Temple and Schur bounds for Cu₃Cr₂ as an edge-capped cubane

Sites 1, 2 are Cr³⁺ (s = 3/2); sites 3, 4, 5 are Cu²⁺ (s = 1/2). H = Σ J Sᵢ·Sⱼ over 8 bonds (model values, cm⁻¹):
J = 100 on 3–4
J = 18 on 1–5
J = 16 on 2–5
J = −10 on 1–4, 2–3, 2–4
J = −8 on 1–3
J = 4 on 1–2
Bound E(S), the lowest energy of total spin S, and find the ground state's spin.

Bounds are rounded outwards (lower ones down, upper ones up), and the squared elements w and the terms of Schur's sum are rounded up. Errors and differences come from the printed numbers.

With S(…) summing spins, H is H₀ = 4 S₁·S₂ + 16 S(1,2)·S₅ + 100 S₃·S₄ − 10 S(1,2,5)·S(3,4) plus V = 2 S₁·S₃ + 2 S₁·S₅ + 10 S₃·S₅ + 10 S₄·S₅. If S(1,2), S(1,2,5) and S(3,4) have spins a, b and c, H₀ has Kambe's levels ε = −6 a(a+1) + 13 b(b+1) + 55 c(c+1) − 5 S(S+1) − 96. Piece by piece,
  S(1,3,5)² ≥ (1/2)×(3/2) = 0.75
  8 S₅·S(3,4) ≥ −8×(1/2)×(1 + 1) = −8
  2 S₄·S₅ ≥ −2×(1/2)×(1/2 + 1) = −1.5
Pairs in several pieces get their full J: 8 + 2 = 10 on 3–5, 4–5. Subtract the squares' s(s+1) terms, 1×3.75 + 2×0.75 = 5.25. So V ≥ 0.75 − 8 − 1.5 − 5.25 = −14.

By Weyl, a sector's nth level is at least its nth ε − 14; ρ is this bound for n = 2. Its first Kambe state has ⟨H⟩ = η ≥ E, where each bond of V adds J × projection factors × the dot product of the groups it joins. V's squared elements w to other states follow from 6j symbols, and only nonzero ones are listed. Temple gives E ≥ η − Σw/(ρ − η) if η < ρ. The Schur complement gives E ≥ L if L < ρ and Σ w/(ε − 14 − L) ≤ η − L.

S = 3/2, 8 multiplets: (a, b, c) = (2, 3/2, 0) at ε = −102, (1, 3/2, 0) at −78, (1, 1/2, 1) at −7, (0, 1/2, 1) at 5, …
  η = −102 + 0 + 2×(1/2)×(−3/2) + 0 + 0 = −103.5, and ρ = −92.
  To (1, 3/2, 0) at −78: w = 2²×3/4 = 3
  To (1, 1/2, 1) at −7: w = 2²×1/4 = 1
  To (2, 3/2, 1) at 8: w = (3×2 − 10 + 10)²×3/80 = 1.35
  To (1, 3/2, 1) at 32: w = 2²×1/20 = 0.2
  To (3, 5/2, 1) at 37: w = 2²×21/80 = 1.05
  To (2, 5/2, 1) at 73: w = (2 − 2×10 + 2×10)²×3/80 = 0.15
  Temple: E ≥ −103.5 − 6.75/11.5 ≥ −104.087.
  Schur: L = −103.792 works, as 3/11.792 + 1/82.792 + 1.35/97.792 + 0.2/121.792 + 1.05/126.792 + 0.15/162.792 ≤ 0.25441 + 0.01208 + 0.01381 + 0.00165 + 0.00829 + 0.00093 = 0.29117 ≤ 0.292.

S = 1/2, 6 multiplets: (a, b, c) = (1, 1/2, 0) at ε = −102, (0, 1/2, 0) at −90, (1, 1/2, 1) at 8, (0, 1/2, 1) at 20, …
  η = −102 + 0 + 2×(1/2)×(−1) + 0 + 0 = −103, and ρ = −104.
  To (0, 1/2, 0) at −90: w = 2²×15/16 = 3.75
  To (1, 1/2, 1) at 8: w = (2×2 − 10 + 10)²×1/48 < 0.3334
  To (0, 1/2, 1) at 20: w = 2²×5/16 = 1.25
  To (2, 3/2, 1) at 23: w = 2²×1/2 = 2
  To (1, 3/2, 1) at 47: w = (2 − 2×10 + 2×10)²×1/24 < 0.1667
  Temple fails, as η ≥ ρ.
  Schur: L = −105.513 works, as 3.75/1.513 + 0.3334/99.513 + 1.25/111.513 + 2/114.513 + 0.1667/138.513 ≤ 2.4786 + 0.0034 + 0.0113 + 0.0175 + 0.0013 = 2.5121 ≤ 2.513.

S = 5/2, 7 multiplets: (a, b, c) = (3, 5/2, 0) at ε = −98, (2, 5/2, 0) at −62, (2, 3/2, 1) at −17, (1, 3/2, 1) at 7, …
  η = −98 + 0 + 2×(1/2)×(−2) + 0 + 0 = −100, and ρ = −76.
  To (2, 5/2, 0) at −62: w = 2²×7/16 = 1.75
  To (2, 3/2, 1) at −17: w = 2²×7/40 = 0.7
  To (3, 5/2, 1) at 12: w = (4×2 − 10 + 10)²×5/112 < 2.8572
  To (2, 5/2, 1) at 48: w = 2²×1/80 = 0.05
  To (3, 7/2, 1) at 103: w = (2 − 2×10 + 2×10)²×1/28 < 0.14286
  Temple: E ≥ −100 − 5.50006/24 ≥ −100.230.
  Schur: L = −100.113 works, as 1.75/24.113 + 0.7/69.113 + 2.8572/98.113 + 0.05/134.113 + 0.14286/189.113 ≤ 0.07258 + 0.01013 + 0.02913 + 0.00038 + 0.00076 = 0.11298 ≤ 0.113.

Diagonalization certifies −103.648314 ≤ E(3/2) ≤ −103.648313. Errors from that upper end, relative to η − E ≈ −103.5 + 103.648313 = 0.148313, with Schur and Ritz keeping the lowest Kambe states exactly:
  Weyl: ≥ −116 (8328%)
  Temple: ≥ −104.087 (296%)
  1 state: ≥ −103.792 (96.9%), ≤ −103.5 (100%)
  2 states: ≥ −103.6515 (2.1%), ≤ −103.614 (23%)
  3 states: ≥ −103.6510 (1.8%), ≤ −103.625 (16%)
  5 states: ≥ −103.6494 (0.73%), ≤ −103.637 (7.6%)
  7 states: ≥ −103.648385 (0.049%), ≤ −103.6465 (1.2%)
Second-order perturbation theory, −103.5 − 3/24 − 1/95 − 1.35/110 − 0.2/134 − 1.05/139 − 0.15/175 ≈ −103.6577, is too low by 6.3% of η − E.

For other spins Weyl gives E(7/2) ≥ −56 from (3, 7/2, 0), E(9/2) ≥ 9 from (3, 7/2, 1). That leaves S = 1/2 and 3/2 open. With every sector diagonalized, E(3/2) ≤ −103.648313 and any other spin has E ≥ −103.313, so 3/2 is lowest, by at least 0.335313 cm⁻¹.